Bazley against Temple for masses 3/2, 1 and ∞ and charges −3/4, −1 and 6

In the 3D continuum (ħ = 1), three particles with masses 3/2, 1 and ∞ and charges −3/4, −1 and 6 have
H = p₁²/3 + p₂²/2 + 3/(4r₁₂) − 9/(2r₁₃) − 6/r₂₃.
E is the bottom of the spectrum, with particle 3 fixed.

Final and intermediate bounds are rounded outwards (lower ones down, upper ones up). Gaps come from the printed bounds.

1. Bazley's projection. Without 3/(4r₁₂) the ground state is exp(−27r₁₃/4 − 6r₂₃), at −243/16 − 18 = −531/16, and the next level is 729/64 higher. That alone gives E ≥ −33.188. The bare ground state has ⟨r₁₂⟩ = 3/(27/2) + 3/12 − (3·(27/4)² + 7·(27/4)·6 + 3·6²)/(2·(51/4)³) ≤ 0.3449, so by Cauchy–Schwarz 3/(4r₁₂) is at least (3/4)/0.3449 times its projector. That lifts this one state and leaves the next level where it is.
E ≥ −531/16 + min((3/4)/0.3449, 729/64) ≥ −31.013. It also shows that H's second level is at least −21.797.

2. Unscreened exponents. For ψ = exp(−6.75r₁₃ − 6r₂₃),
Hψ/ψ = −33.1875 + 3/(4r₁₂).
1/r₁₃ has mean and standard deviation 6.75, and 1/r₂₃ has 6, independently. Particle 2's cloud has the potential 1/r − (6 + 1/r)e^(−12r), and ⟨1/r₁₂²⟩ = ∫k dk/((1 + k²/182.25)(1 + k²/144))².
⟨1/r₁₂⟩ = 6.75·6·(6.75² + 3·6.75·6 + 6²)/12.75³ ≈ 3.9678404
⟨1/r₁₂²⟩ = 2·40.5²·81.5625/9.5625² − 8·40.5⁴·ln(6.75/6)/9.5625³ ≈ 26.887945, so Var(1/r₁₂) ≈ 11.144
⟨1/(r₁₂r₁₃)⟩ = 6.75²·6·18.75/12.75² ≈ 31.531142, so their covariance is about 4.7482
⟨1/(r₁₂r₂₃)⟩ = 6²·6.75·19.5/12.75² ≈ 29.148789, so their covariance is about 5.3417
H's mean is −33.1875 + (3/4)·3.9678404, between −30.212 and −30.211, so E ≤ −30.211. Its variance, about (9/16)·11.144, is at most 6.269.
Temple's inequality, mean − variance/(second level − mean), gives E ≥ −30.212 − 6.269/(30.211 − 21.797) ≥ −30.958.

3. Screened exponents. For ψ = exp(−6.4r₁₃ − 5.7r₂₃),
Hψ/ψ = −17939/600 − 7/(30r₁₃) − 0.3/r₂₃ + 3/(4r₁₂).
1/r₁₃ has mean and standard deviation 6.4, and 1/r₂₃ has 5.7, independently.
⟨1/r₁₂⟩ = 6.4·5.7·(6.4² + 3·6.4·5.7 + 5.7²)/12.1³ ≈ 3.7660725
⟨1/r₁₂²⟩ = 2·36.48²·73.45/8.47² − 8·36.48⁴·ln(6.4/5.7)/8.47³ ≈ 24.222375, so Var(1/r₁₂) ≈ 10.0391
⟨1/(r₁₂r₁₃)⟩ = 6.4²·5.7·17.8/12.1² ≈ 28.384684, so their covariance is about 4.28182
⟨1/(r₁₂r₂₃)⟩ = 5.7²·6.4·18.5/12.1² ≈ 26.274271, so their covariance is about 4.80766
H's mean is −17939/600 − (7/30)·6.4 − 0.3·5.7 + (3/4)·3.7660725, between −30.278 and −30.277, so E ≤ −30.277. Its variance, about ((7/30)·6.4)² + (0.3·5.7)² + (9/16)·10.0391 − 0.35·4.28182 − 0.45·4.80766, is at most 7.140.
Temple's inequality gives E ≥ −30.278 − 7.140/(30.277 − 21.797) ≥ −31.120.

4. Retuned exponents, aimed at Temple's bound. For ψ = exp(−6.64r₁₃ − 5.9r₂₃),
Hψ/ψ = −481523/15000 − 11/(150r₁₃) − 0.1/r₂₃ + 3/(4r₁₂).
1/r₁₃ has mean and standard deviation 6.64, and 1/r₂₃ has 5.9, independently.
⟨1/r₁₂⟩ = 6.64·5.9·(6.64² + 3·6.64·5.9 + 5.9²)/12.54³ ≈ 3.902384
⟨1/r₁₂²⟩ = 2·39.176²·78.8996/9.2796² − 8·39.176⁴·ln(6.64/5.9)/9.2796³ ≈ 26.00825, so Var(1/r₁₂) ≈ 10.780
⟨1/(r₁₂r₁₃)⟩ = 6.64²·5.9·18.44/12.54² ≈ 30.50380, so their covariance is about 4.5920
⟨1/(r₁₂r₂₃)⟩ = 5.9²·6.64·19.18/12.54² ≈ 28.19198, so their covariance is about 5.1679
H's mean is −481523/15000 − (11/150)·6.64 − 0.1·5.9 + (3/4)·3.902384, between −30.252 and −30.251, so E ≤ −30.251. Its variance, about ((11/150)·6.64)² + (0.1·5.9)² + (9/16)·10.780 − 0.11·4.5920 − 0.15·5.1679, is at most 5.369.
Temple's inequality gives E ≥ −30.252 − 5.369/(30.251 − 21.797) ≥ −30.888.

Result: −30.888 ≤ E ≤ −30.277. Relative to the trial state's total binding, 30.277, the gaps are 9.6% (no repulsion), 2.4% (Bazley), 2.2% (Temple, unscreened exponents), 2.8% (Temple, screened exponents) and 2.0% (Temple, retuned exponents). A large basis gives −30.318 (uncertified), 0.57 above the lower bound and 0.041 below the upper. By Eckart's inequality, the ground state's weight in exp(−6.4r₁₃ − 5.7r₂₃) is at least (30.277 − 21.797)/(30.888 − 21.797) ≥ 0.932.

Second case. Three particles with masses 3/2, 1 and ∞ and charges −3/2, −1 and 6 have
H = p₁²/3 + p₂²/2 + 3/(2r₁₂) − 9/r₁₃ − 6/r₂₃.

1. Bazley's projection. Without 3/(2r₁₂) the ground state is exp(−27r₁₃/2 − 6r₂₃), at −243/4 − 18 = −315/4, and the next level is 27/2 higher. That alone gives E ≥ −78.75. The bare ground state has ⟨r₁₂⟩ = 3/27 + 3/12 − (3·(27/2)² + 7·(27/2)·6 + 3·6²)/(2·(39/2)³) ≤ 0.2788, so by Cauchy–Schwarz 3/(2r₁₂) is at least (3/2)/0.2788 times its projector.
E ≥ −315/4 + min((3/2)/0.2788, 27/2) ≥ −73.370. It also shows that H's second level is at least −65.25.

2. Unscreened exponents. For ψ = exp(−13.5r₁₃ − 6r₂₃),
Hψ/ψ = −78.75 + 3/(2r₁₂).
1/r₁₃ has mean and standard deviation 13.5, and 1/r₂₃ has 6, independently. Particle 2's cloud has the potential 1/r − (6 + 1/r)e^(−12r), and ⟨1/r₁₂²⟩ = ∫k dk/((1 + k²/729)(1 + k²/144))².
⟨1/r₁₂⟩ = 13.5·6·(13.5² + 3·13.5·6 + 6²)/19.5³ ≈ 5.03869
⟨1/r₁₂²⟩ = 2·81²·218.25/146.25² − 8·81⁴·ln(13.5/6)/146.25³ ≈ 44.6202, so Var(1/r₁₂) ≈ 19.232
⟨1/(r₁₂r₁₃)⟩ = 13.5²·6·25.5/19.5² ≈ 73.3314, so their covariance is about 5.3091
⟨1/(r₁₂r₂₃)⟩ = 6²·13.5·33/19.5² ≈ 42.1775, so their covariance is about 11.945
H's mean is −78.75 + (3/2)·5.03869, between −71.192 and −71.191, so E ≤ −71.191. Its variance, about (9/4)·19.232, is at most 43.28.
Temple's inequality, mean − variance/(second level − mean), gives E ≥ −71.192 − 43.28/(71.191 − 65.25) ≥ −78.477.

3. Screened exponents. For ψ = exp(−13.4r₁₃ − 5r₂₃),
Hψ/ψ = −10853/150 − 1/(15r₁₃) − 1/r₂₃ + 3/(2r₁₂).
1/r₁₃ has mean and standard deviation 13.4, and 1/r₂₃ has 5, independently.
⟨1/r₁₂⟩ = 13.4·5·(13.4² + 3·13.4·5 + 5²)/18.4³ ≈ 4.36191
⟨1/r₁₂²⟩ = 2·67²·204.56/154.56² − 8·67⁴·ln(13.4/5)/154.56³ ≈ 33.8365, so Var(1/r₁₂) ≈ 14.810
⟨1/(r₁₂r₁₃)⟩ = 13.4²·5·23.4/18.4² ≈ 62.0526, so their covariance is about 3.6030
⟨1/(r₁₂r₂₃)⟩ = 5²·13.4·31.8/18.4² ≈ 31.4656, so their covariance is about 9.6561
H's mean is −10853/150 − (1/15)·13.4 − 5 + (3/2)·4.36191, between −71.704 and −71.703, so E ≤ −71.703. Its variance, about ((1/15)·13.4)² + (5)² + (9/4)·14.810 − 0.2·3.6030 − 3·9.6561, is at most 29.44.
Temple's inequality gives E ≥ −71.704 − 29.44/(71.703 − 65.25) ≥ −76.267.

4. Retuned exponents, aimed at Temple's bound. For ψ = exp(−13.45r₁₃ − 5.3r₂₃),
Hψ/ψ = −17843/240 − 1/(30r₁₃) − 0.7/r₂₃ + 3/(2r₁₂).
1/r₁₃ has mean and standard deviation 13.45, and 1/r₂₃ has 5.3, independently.
⟨1/r₁₂⟩ = 13.45·5.3·(13.45² + 3·13.45·5.3 + 5.3²)/18.75³ ≈ 4.57276
⟨1/r₁₂²⟩ = 2·71.285²·208.9925/152.8125² − 8·71.285⁴·ln(13.45/5.3)/152.8125³ ≈ 37.0460, so Var(1/r₁₂) ≈ 16.136
⟨1/(r₁₂r₁₃)⟩ = 13.45²·5.3·24.05/18.75² ≈ 65.5893, so their covariance is about 4.0857
⟨1/(r₁₂r₂₃)⟩ = 5.3²·13.45·32.2/18.75² ≈ 34.6041, so their covariance is about 10.368
H's mean is −17843/240 − (1/30)·13.45 − 0.7·5.3 + (3/2)·4.57276, between −71.646 and −71.645, so E ≤ −71.645. Its variance, about ((1/30)·13.45)² + (0.7·5.3)² + (9/4)·16.136 − 0.1·4.0857 − 2.1·10.368, is at most 28.09.
Temple's inequality gives E ≥ −71.646 − 28.09/(71.645 − 65.25) ≥ −76.039.

Result: −73.370 ≤ E ≤ −71.703. Relative to the trial state's total binding, 71.703, the gaps are 9.8% (no repulsion), 2.3% (Bazley), 9.4% (Temple, unscreened exponents), 6.4% (Temple, screened exponents) and 6.0% (Temple, retuned exponents). A large basis gives −71.789 (uncertified). By Eckart's inequality, the ground state's weight in exp(−13.4r₁₃ − 5r₂₃) is at least (71.703 − 65.25)/(73.370 − 65.25) ≥ 0.79.